Onsager's lower bound for Cf²⁺

The californium ion Cf²⁺ has 96 electrons and a fixed nucleus, with H = Σᵢ(−½∇ᵢ² − 98/rᵢ) + W (continuum, nonrelativistic, atomic units), where W sums 1/rᵢⱼ over 4560 pairs. Bound its lowest energy E by replacing W with a one-electron potential.

Bounds are rounded outwards (lower ones down, upper ones up). Gaps and percentages come from the printed numbers.

The Hartree–Fock determinant [Rn] 5f¹⁰ ⁵I gives E ≤ −29816. Its repulsion, 11092, is a spherical Hartree energy of 11571 less X = 479 for exchange and self-interaction. Dropping W leaves hydrogenic shells with 2, 8, 18, 32 and 36 electrons, so E ≥ −98²(2/2 + 8/8 + 18/18 + 32/32 + 36/50) ≥ −45331.

Smear each electron into a unit cloud ∝ exp(−|x − xᵢ|²/s²). By Newton's theorem two clouds repel by at most 1/rᵢⱼ, and the 96 clouds minus any screening charge σ have positive Coulomb energy, a square that we drop. If σ is a sum of Gaussians with charges q and radii a,

W ≥ Σᵢu(rᵢ) − D,  u(r) = Σq erf(r/√(a² + s²))/r − 1/(√(2π)s),  D = ΣΣqq′/√(π(a² + a′²)).

The electrons are now independent, so E is at least the sum of the 96 lowest levels of −½∇² − 98/r + u, less D. One Gaussian, with q = 72.3, a = 0.21 and s = 0.056, makes u = 72.3 erf(r/√0.047236)/r − 1/(0.056√(2π)) and D = 72.3²/(0.21√(2π)) ≤ 9930.42. Sturm counts bound the levels from below, per electron: 1s² −4434.59, 2s² −843.45, 2p⁶ −840.32, 3s² −216.07, 3p⁶ −210.32, 3d¹⁰ −198.13, 4s² −64.30, 4p⁶ −59.48, 4d¹⁰ −49.13, 5s² −34.67, 5p⁶ −32.76, 4f¹⁴ −32.14, 5d¹⁰ −28.99, 6s² −23.59, 5f¹⁴ −23.27, 6p² −22.66, so E ≥ −21674.18 − 9930.42 ≥ −31605.

Mean radii run from 0.015 to 1.8, so let each electron take, at each r, the allowed s that makes u largest. Each row refits the parameters (the first four rows start from the later ones), and its gap is measured from −29816.

Gaussians in σ | total charge | allowed widths | E ≥ | gap | gap/X | seconds
1 | 72.3 | 0.056 | −31605 | 1789 | 3.73 | 0.7
6 | 95.74 | 0.043 | −30876 | 1060 | 2.21 | 0.7
6 | 96 | 0.025, 0.094 | −30491 | 675 | 1.41 | 1
6 | 95.8 | 0.02, 0.053, 0.17 | −30389 | 573 | 1.20 | 1
1 | 71.5 | all | −31284 | 1468 | 3.06 | 0.4
2 | 85.2 | all | −30438 | 622 | 1.30 | 0.5
3 | 92.6 | all | −30307 | 491 | 1.03 | 1
4 | 94.6 | all | −30286 | 470 | 0.981 | 2
5 | 94.6 | all | −30283 | 467 | 0.975 | 2
6 | 95.9 | all | −30282 | 466 | 0.973 | 2

Of the first row's gap, more Gaussians alone remove 41%, free widths alone 18%, and both 74%.

With the single width 0.043, (q, a) = (0.74, 0.04), (4.6, 0.053), (13.8, 0.092), (33.4, 0.23), (28, 0.6), (15.2, 1.4) gives D ≤ 10907.33 and, per electron, the lower bounds 1s² −4345.71, 2s² −784.00, 2p⁶ −773.08, 3s² −204.61, 3p⁶ −195.19, 3d¹⁰ −173.84, 4s² −59.05, 4p⁶ −54.11, 4d¹⁰ −43.83, 4f¹⁴ −28.58, 5s² −20.05, 5p⁶ −18.01, 5d¹⁰ −14.16, 6s² −10.86, 6p⁶ −10.32, 5f¹⁰ −9.71, so E ≥ −19968.34 − 10907.33 ≥ −30876.

The last row's (q, a) = (1.5, 0.014), (5.3, 0.039), (13.4, 0.095), (32, 0.23), (30.1, 0.6), (13.6, 1.3) gives D ≤ 11531.10 (the unrounded sum of self-energies near 64.1, 287, 754, 1776, 602, 56.8 and cross terms near 216, 236, 235, 84.9, 17.7, 780, 820, 299, 62.5, 1944, 749, 158, 1691, 372, 323). At a few radii, with one term for each Gaussian and the smeared electron's self-energy last, adding the terms as rounded:

r | best s | u(r) | screened charge 98 − ru
0.01 | 0.011 | 86 + 145 + 158 + 157 + 57 + 12 − 36 = 579 | 92.2
0.03 | 0.016 | 48 + 121 + 152 + 156 + 57 + 12 − 25 = 521 | 82.4
0.1 | 0.035 | 15.0 + 52.6 + 112.2 + 146.2 + 56.0 + 11.8 − 11.4 = 382.4 | 59.8
0.3 | 0.083 | 5.0 + 17.7 + 44.6 + 97.8 + 51.8 + 11.6 − 4.8 = 223.7 | 30.9
1 | 0.29 | 1.50 + 5.30 + 13.40 + 32.00 + 29.08 + 9.68 − 1.38 = 89.58 | 8.4
3 | 1.1 | 0.50 + 1.77 + 4.47 + 10.66 + 10.03 + 4.48 − 0.36 = 31.55 | 3.4

Its lowest levels, beside those of the bare nucleus:

subshell | electrons | −98²/2n² | level ≥ | running sum
1s | 2 | −4802 | −4240.75 | −8481.50
2s | 2 | −1201 | −750.69 | −9982.88
2p | 6 | −1201 | −729.80 | −14361.68
3s | 2 | −534 | −195.14 | −14751.96
3p | 6 | −534 | −184.39 | −15858.30
3d | 10 | −534 | −163.82 | −17496.50
4s | 2 | −300 | −52.03 | −17600.56
4p | 6 | −300 | −46.85 | −17881.66
4d | 10 | −300 | −37.00 | −18251.66
4f | 14 | −300 | −23.13 | −18575.48
5s | 2 | −192 | −12.06 | −18599.60
5p | 6 | −192 | −9.93 | −18659.18
5d | 10 | −192 | −6.10 | −18720.18
6s | 2 | −133 | −2.31 | −18724.80
6p | 6 | −133 | −1.70 | −18735.00
5f | 10 | −192 | −1.53 | −18750.30

So E ≥ −18750.30 − 11531.10 ≥ −30282, and the gap of 466 is 1.6% of the upper bound's size and 4.2% of the repulsion. Deleting each Gaussian in turn, without refitting, costs 66, 402, 1238, 2844, 853 and 72.

Evaluating each step in the determinant splits the gap (uncertified):

source | first row | last row
smearing | 701 | 201
square: clouds about their spherical mean | 394 | 259
square: that mean minus σ | 568 | 2
the rest: orbital relaxation, mesh and rounding | 126 | 4

The hole energy, u minus the potential of σ, stands in for exchange. Per electron:

orbital | ⟨r⟩ | s there | exchange | hole energy | ratio
1s | 0.015 | 0.012 | −34.6 | −53.0 | 1.5
2s | 0.064 | 0.026 | −14.6 | −25.3 | 1.7
2p | 0.054 | 0.023 | −14.5 | −28.0 | 1.9
3s | 0.16 | 0.050 | −7.59 | −13.7 | 1.8
3p | 0.15 | 0.047 | −7.46 | −14.5 | 1.9
3d | 0.13 | 0.042 | −7.32 | −15.3 | 2.1
4s | 0.34 | 0.093 | −4.14 | −7.51 | 1.8
4p | 0.33 | 0.091 | −3.99 | −7.63 | 1.9
4d | 0.33 | 0.091 | −3.72 | −7.69 | 2.1
4f | 0.31 | 0.085 | −3.33 | −7.67 | 2.3
5s | 0.68 | 0.19 | −1.97 | −3.75 | 1.9
5p | 0.71 | 0.20 | −1.82 | −3.64 | 2.0
5d | 0.78 | 0.22 | −1.50 | −3.32 | 2.2
5f | 1.1 | 0.33 | −0.994 | −2.43 | 2.4
6s | 1.6 | 0.52 | −0.647 | −1.40 | 2.2
6p | 1.8 | 0.61 | −0.507 | −1.22 | 2.4

Summed over the determinant's electrons, hole energies overshoot exchange by 37, 102, 134, 129, 47 and 5.8 in shells n = 1, 2, 3, 4, 5 and 6. The gap is 373 times the 5f orbital's binding energy, 1.25, far too coarse for ionization energies.